Weighted Anderson clusters for the spin-(½, 3/2, ½) Heisenberg trimerized chain

Each cell n ∈ ℤ has spins aₙ, bₙ and cₙ of lengths ½, 3/2 and ½ (ħ = 1), and

H = Σₙ [aₙ·bₙ + bₙ·cₙ + 0.25 cₙ·aₙ₊₁].

Bound the ground-state energy per cell, e, by sharing each coupling among its copies in a finite cluster, equally and then optimally.

Gaps and percentage ranges come from the printed, rounded bounds, and the ranges are rounded outwards (lower ends down, upper ends up).

If the translates of K add up to H, then e is at least K's lowest level. All bounds are verified and rounded outwards. On the consecutive sites a₁, b₁, c₁, a₂ (written a₁…a₂), equal shares give

K = a₁·b₁ + b₁·c₁ + (1/4) c₁·a₂.

For total spin 1, with a₁ + b₁ and a₁ + b₁ + c₁ of lengths (1, ½), (1, 3/2) or (2, 3/2), the matrix is [[−121/48, √2/12, 0], [√2/12, −35/48, √15/8], [0, √15/8, −5/16]]. The sectors of K begin at −2.4375 for total spin 0 (1 multiplet), −2.52903 for 1 (3), −0.980 for 2 (3) and 1.5625 for 3 (1). So e ≥ −2.530.

On a₁…b₂, equal shares give

K = (1/2) (a₁·b₁ + a₂·b₂) + b₁·c₁ + (1/4) c₁·a₂.

The sectors of K begin at −2.52621 for total spin ½ (6 multiplets), −2.495 for 3/2 (8), −1.625 for 5/2 (7), −0.641 for 7/2 (4) and 1.5625 for 9/2 (1). So e ≥ −2.5263.

The lowest multiplet has ⟨a₁·b₁⟩ = −1.250 and ⟨a₂·b₂⟩ = −1.246. To first order, moving part of a positive coupling to a copy with a higher mean raises the level. Optimizing and rounding gives

K = 0.1 a₁·b₁ + 0.9 a₂·b₂ + b₁·c₁ + 0.25 c₁·a₂.

The sectors of K begin at −2.52532 for total spin ½, −2.495 for 3/2, −2.303 for 5/2, −0.583 for 7/2 and 1.5625 for 9/2. So e ≥ −2.5254.

Matrix-product states of bond dimension χ give e ≤ −2.5096 (χ = 2), −2.5151 (χ = 4), −2.5161 (χ = 8), −2.5163 (χ = 16) and −2.5164 (χ = 32 to 48). For 10 of the 21 clusters tried, picked by their results, the table has the lower bound with equal shares, that level's total spin, and the bound with optimized shares. A gap is the distance to −2.5164 as a fraction of |e| ≈ 2.5164.

cluster | spins | states | equal shares | total spin | gap | optimized | gap | time
a₁…a₂ | 4 | 32 | −2.530 | 1 | 0.54% | −2.530 | 0.54% | 0.01 s
c₁…a₃ | 5 | 64 | −2.5254 | 3/2 | 0.36% | −2.5254 | 0.36% | 0.01 s
b₁…a₃ | 6 | 256 | −2.527 | 0 | 0.42% | −2.5254 | 0.36% | 0.03 s
b₁…b₃ | 7 | 1024 | −2.5199 | 3/2 | 0.14% | −2.5198 | 0.14% | 0.03 s
c₁…a₄ | 8 | 1024 | −2.5238 | 0 | 0.29% | −2.5222 | 0.23% | 0.08 s
a₁…b₃ | 8 | 2048 | −2.5197 | 1 | 0.13% | −2.5189 | 0.099% | 0.08 s
b₁…c₃ | 8 | 2048 | −2.5197 | 1 | 0.13% | −2.5189 | 0.099% | 0.08 s
a₁…c₃ | 9 | 4096 | −2.5201 | ½ | 0.15% | −2.5183 | 0.076% | 0.1 s
a₁…a₄ | 10 | 8192 | −2.5211 | 1 | 0.19% | −2.5182 | 0.072% | 0.3 s
c₁…a₅ | 11 | 16384 | −2.5210 | 3/2 | 0.18% | −2.5182 | 0.072% | 0.9 s

So −2.5182 ≤ e ≤ −2.5164. The lower bound comes from the row c₁…a₅, whose shares are listed below. The cluster c₁…a₄, which cuts b₁·c₁ on the left and a₄·b₄ on the right, leaves an optimized gap of 0.0058, which is 2.3 times the 0.0025 of a₁…b₃, which cuts c₀·a₁ on the left and b₃·c₃ on the right. On a₁…b₃ optimizing gains 0.0008. With the rest kept equal, reweighting aₙ·bₙ and bₙ·cₙ alone recovers 98% of the unrounded gain; cₙ·aₙ₊₁ alone, 2%.

On c₁…a₅, the rounded shares below, listed from left to right, prove e ≥ −2.5182. At the optimum, some state of the lowest level gives all copies of a term one mean. The means are uncertified.

term | copies' means at equal shares | new shares | common mean at the optimum | trial state
aₙ·bₙ | −1.25, −1.25, −1.25 | 0.07, 0.54, 0.39 | −1.248 | −1.248
bₙ·cₙ | −1.25, −1.25, −1.25 | 0.39, 0.54, 0.07 | −1.248 | −1.248
cₙ·aₙ₊₁ | −0.13, −0.07, −0.07, −0.13 | 0.01, 0.115, 0.115, 0.01 | −0.090 | −0.083

The classical energy is −1.5625, so fluctuations deepen it by 61.0 to 61.2%. Linear spin-wave theory gives −2.4389, above [−2.5182, −2.5164].

With coupling J on cₙ·aₙ₊₁, the cluster a₁…b₂ has these rounded best shares. The upper bounds use χ ≤ 16.

J | equal-share bound | shares of aₙ·bₙ | e ≥ | e ≤
0.125 | −2.5118 | 0.125, 0.875 | −2.5116 | −2.5071
0.375 | −2.544 | 0.1, 0.9 | −2.542 | −2.527
0.5 | −2.564 | 0.1, 0.9 | −2.560 | −2.541
0.75 | −2.613 | 0.1, 0.9 | −2.605 | −2.575